Proving Temple's hypothesis for ¹Σg⁺, ³Σu⁺ and ¹Σu⁺ in two electrons on four charges 2/3 (line with spacings R, 2R and R, R = 2.5 bohr)

Two electrons move in the continuum around fixed point charges: X(1), X(2), X(3) and X(4) lie on a line in that order, with spacings R, 2R and R, where R = 2.5. In atomic units Ĥ = h₁ + h₂ + 1/r₁₂, with h = −∇²/2 − (2/3)/r_X(1) − (2/3)/r_X(2) − (2/3)/r_X(3) − (2/3)/r_X(4). Energies omit the Coulomb energy among the centres, 2·(4/9)/2.5 + (4/9)/5 + 2·(4/9)/7.5 + (4/9)/10 ≈ 0.607. The point group is D∞h, of whose rotations about the z axis only multiples of 45° are used to sort the states. In each of the sectors ¹Σg⁺ (totally symmetric), ³Σu⁺ (transforming like z) and ¹Σu⁺, the levels are E₀ ≤ E₁ ≤ …, with each multiplet counted once. How much repulsion must a bound on E₁ keep for Temple's inequality to bound E₀?

Bounds are rounded outwards (lower ones and ρ down, upper ones up). Gaps and widths come from the printed numbers, and the gaps are rounded up.

For a normalized ψ of K symmetrized correlated Gaussians, λ = ⟨Ĥ⟩ is an upper bound and r = (Ĥ − λ)ψ is the residual. If λ < ρ ≤ E₁, then (Ĥ − E₀)(Ĥ − ρ) ≥ 0, which gives Temple's E₀ ≥ λ − ‖r‖²/(ρ − λ). Even with half its kinetic energy, h is certified to stay above −1.11. So with T the electrons' kinetic energy and any s > 0, Ĥ + c ≥ (T + s)/2 for c = 2.22 + s/2. Dividing the product by Ĥ + c discounts the residual's short wavelengths, and gives the weighted bound E₀ ≥ λ − μ(ρ + c)/(ρ − λ) for a certified μ ≥ 2⟨r|(T + s)⁻¹|r⟩. Both norms are rounded up far enough to cover the rounding of λ.

The states of h below −0.19 are counted by the eigenvalues above 1 of its Birman–Schwinger kernel. Expanding that in 1540 Sturmians, with a bound on the rest, shows that eigenvalue number 24 is at most 0.984, so there are only 23: 5×σg + 4×σu + 3×πu + 2×πg + δg + δu. Gaussian orbitals |i⟩ approximate those, and σg + πu + πg + σu more allow for correlation. Bounds on their residuals prove h ≥ Σ eᵢ|i⟩⟨i| − 0.19(1 − P), where P projects on all 29. These are the main ones used below, with their radius about the centre of charge, their mean inverse distance from each kind of centre (which shows where they sit) and their e:

orbital | √⟨r²⟩ | ⟨1/r_X(1)⟩ | ⟨1/r_X(2)⟩ | e
1σg | 3.76 | 0.32 | 0.44 | −0.7355
1σu | 4.13 | 0.36 | 0.42 | −0.7103
2σg | 4.55 | 0.34 | 0.30 | −0.5108
2σu | 5.20 | 0.34 | 0.34 | −0.4281
1πu | 4.7 | 0.19 | 0.24 | −0.3996
3σg | 6.1 | 0.17 | 0.23 | −0.3358
4σg | 8.0 | 0.17 | 0.18 | −0.2472

Without repulsion a configuration has its bare energy, the sum of its e. A state with an electron outside P is only known to lie above −0.7355 − 0.19 = −0.9255, a ceiling on every bound from these orbitals. Bazley's projection restores part of the repulsion: by Cauchy–Schwarz, 1/r₁₂ is at least the operator that is (Q r₁₂ Q)⁻¹ on a set Q of configurations and 0 elsewhere, so that replacement lowers every level. A bound is set either by an eigenvalue of the matrix inside Q or by something left outside. Q starts from the lowest two configurations. Each later step adds the lowest one outside if that holds the bound down, and otherwise the one that gains most at that step. The first few give a certificate: with their bare energies D on a diagonal and a rounded matrix M ≥ Q r₁₂ Q, completing squares in D + M⁻¹ − x leaves as many negative ones as there are eigenvalues below x. That is done with the exact M⁻¹ and shown rounded, without terms under 0.0005, and rounding M and x can leave it a little below the table's row for the same configurations. The conclusions use each table's last row, and not these short certificates. Each table also shows how far below λ the two bounds on E₀ fall with that ρ, rounded up.

¹Σg⁺ has 6·7/2 (σg⊗σg) + 5·6/2 (σu⊗σu) + 4·5/2 (πu⊗πu) + 3·4/2 (πg⊗πg) + 1·2/2 (δg⊗δg) + 1·2/2 (δu⊗δu) = 54 configurations. With K = 256 (37 s), λ = −1.29859363, ‖r‖² = 0.00140, s = 0.5, c = 2.47 and μ = 2.73×10⁻⁷.

added to Q | its bare energy | ρ set by | ρ | ρ − λ | Temple gap | weighted gap
nothing |  | (1σu)² | −1.421 | −0.12240637 | no bound | no bound
(1σg)² | −0.7355 − 0.7355 = −1.4710 | Q's matrix | −1.258 | 0.04059363 | 0.0345 | 0.00000816
(1σu)² | −0.7103 − 0.7103 = −1.4206 | 1σg 2σg | −1.247 | 0.05159363 | 0.0272 | 0.00000648
1σg 2σg | −0.7355 − 0.5108 = −1.2463 | 1σu 2σu | −1.139 | 0.15959363 | 0.00878 | 0.00000228
1σu 2σu | −0.7103 − 0.4281 = −1.1384 | Q's matrix | −1.094 | 0.20459363 | 0.00685 | 0.00000184
(2σg)² | −0.5108 − 0.5108 = −1.0216 | Q's matrix | −1.091 | 0.20759363 | 0.00675 | 0.00000182
(1πu)² | −0.3996 − 0.3996 = −0.7992 | Q's matrix | −1.090 | 0.20859363 | 0.00672 | 0.00000181
all 54 |  | Q's matrix | −1.084 | 0.21459363 | 0.00653 | 0.00000177

In this order it takes one configuration to lift ρ above λ. For the first three, with x = −1.091:

rows of M | rows of M⁻¹, to four decimals | diagonal of D + M⁻¹ − x
4.69  −2.11  0.92 | 0.2640  0.1045  −0.0193 | −0.1160
−2.11  5.07  −1.41 | 0.1045  0.2555  0.0533 | −0.0741
0.92  −1.41  4.96 | −0.0193  0.0533  0.2203 | 0.0650

The quadratic form is about −0.116(v₁ − 0.901v₂ + 0.166v₃)² + 0.0682(v₃ + 0.526v₂)² + 0.0013v₂². Outside Q nothing is below 1σu 2σu at −1.1384, so E₁ ≥ −1.1384.

³Σu⁺ has 6·5 (σg⊗σu) + 4·3 (πu⊗πg) + 1·1 (δg⊗δu) = 43 configurations. With K = 256 (42 s), λ = −1.29749425, ‖r‖² = 0.00133, s = 0.5, c = 2.47 and μ = 1.86×10⁻⁷.

added to Q | its bare energy | ρ set by | ρ | ρ − λ | Temple gap | weighted gap
nothing |  | 1σu 2σg | −1.222 | 0.07549425 | 0.0177 | 0.00000308
1σg 1σu | −0.7355 − 0.7103 = −1.4458 | 1σu 2σg | −1.222 | 0.07549425 | 0.0177 | 0.00000308
1σu 2σg | −0.7103 − 0.5108 = −1.2211 | 1σg 2σu | −1.164 | 0.13349425 | 0.00997 | 0.00000182
1σg 2σu | −0.7355 − 0.4281 = −1.1636 | Q's matrix | −1.054 | 0.24349425 | 0.00547 | 0.00000109
2σg 2σu | −0.5108 − 0.4281 = −0.9389 | Q's matrix | −1.049 | 0.24849425 | 0.00536 | 0.00000107
1σu 4σg | −0.7103 − 0.2472 = −0.9575 | Q's matrix | −1.048 | 0.24949425 | 0.00534 | 0.00000107
2σu 4σg | −0.4281 − 0.2472 = −0.6753 | Q's matrix | −1.047 | 0.25049425 | 0.00531 | 0.00000106
all 43 |  | Q's matrix | −1.046 | 0.25149425 | 0.00529 | 0.00000106

Dropping the repulsion already gives ρ > λ. For the first three, with x = −1.055:

rows of M | rows of M⁻¹, to four decimals | diagonal of D + M⁻¹ − x
7.01  −1.55  1.01 | 0.1527  0.0348  −0.0163 | −0.2381
−1.55  6.00  −1.71 | 0.0348  0.1899  0.0499 | 0.0238
1.01  −1.71  5.80 | −0.0163  0.0499  0.1900 | 0.0814

The quadratic form is about −0.238(v₁ − 0.146v₂ + 0.069v₃)² + 0.0825(v₃ + 0.576v₂)² + 0.0015v₂². Outside Q nothing is below 1σu 3σg at −1.0461, so E₁ ≥ −1.055, against the table's −1.054.

¹Σu⁺ has 6·5 (σg⊗σu) + 4·3 (πu⊗πg) + 1·1 (δg⊗δu) = 43 configurations. With K = 256 (36 s), λ = −1.0899781, ‖r‖² = 0.00320, s = 0.5, c = 2.47 and μ = 1.60×10⁻⁶.

added to Q | its bare energy | ρ set by | ρ | ρ − λ | Temple gap | weighted gap
nothing |  | 1σu 2σg | −1.222 | −0.1320219 | no bound | no bound
1σg 1σu | −0.7355 − 0.7103 = −1.4458 | 1σg 2σu | −1.164 | −0.0740219 | no bound | no bound
1σu 2σg | −0.7103 − 0.5108 = −1.2211 | Q's matrix | −1.095 | −0.0050219 | no bound | no bound
1σg 2σu | −0.7355 − 0.4281 = −1.1636 | 1σu 3σg | −1.047 | 0.0429781 | 0.0745 | 0.0000530
1σu 3σg | −0.7103 − 0.3358 = −1.0461 | Q's matrix | −1.031 | 0.0589781 | 0.0543 | 0.0000391
1σu 4σg | −0.7103 − 0.2472 = −0.9575 | Q's matrix | −1.029 | 0.0609781 | 0.0525 | 0.0000379
2σg 2σu | −0.5108 − 0.4281 = −0.9389 | Q's matrix | −1.027 | 0.0629781 | 0.0509 | 0.0000367
all 43 |  | Q's matrix | −1.021 | 0.0689781 | 0.0464 | 0.0000337

In this order it takes three configurations to lift ρ above λ. For the first three, with x = −1.031:

rows of M | rows of M⁻¹, to four decimals | diagonal of D + M⁻¹ − x
2.80  −0.45  0.54 | 0.3659  0.0215  −0.0274 | −0.0489
−0.45  4.84  −2.21 | 0.0215  0.2545  0.1005 | 0.0644
0.54  −2.21  5.48 | −0.0274  0.1005  0.2257 | 0.0931

The quadratic form is about 0.0931(v₃ − 0.294v₁ + 1.079v₂)² − 0.0570(v₁ − 0.896v₂)² + 0.0017v₂². Outside Q nothing is below 1σu 3σg at −1.0461, so E₁ ≥ −1.0461.

Below, E₀ is enclosed by λ and the smallest gap. Separate Ritz calculations bound E₁ from above. The width of E₀'s enclosure is given relative to the ionization energy (the ion's ground energy, from a separate trial function, less this level's upper bound: −0.735 + 1.298 = 0.563 for ¹Σg⁺, −0.735 + 1.297 = 0.562 for ³Σu⁺, −0.735 + 1.089 = 0.354 for ¹Σu⁺).

sector | leading configurations of E₀ → E₁ (uncertified) | E₀ | width | E₁ | E₁ − E₀
¹Σg⁺ | (1σg)² (54%) → (1σg)² (29%) | [−1.29859540, −1.29859363] | 0.00031% | [−1.084, −1.072] | [0.214, 0.227]
³Σu⁺ | 1σg 1σu (97%) → 1σu 2σg (68%) | [−1.29749531, −1.29749425] | 0.00019% | [−1.046, −1.041] | [0.251, 0.257]
¹Σu⁺ | 1σg 1σu (43%) → 1σg 1σu (38%) | [−1.0900118, −1.0899781] | 0.0095% | [−1.021, −1.007] | [0.068, 0.084]

The lowest triplet is ³Σu⁺, as the same methods give ³Σg⁺ ≥ −1.0716, ³Πu ≥ −0.9703, ³Πg ≥ −0.9565 and at least −0.9255 in every other sector.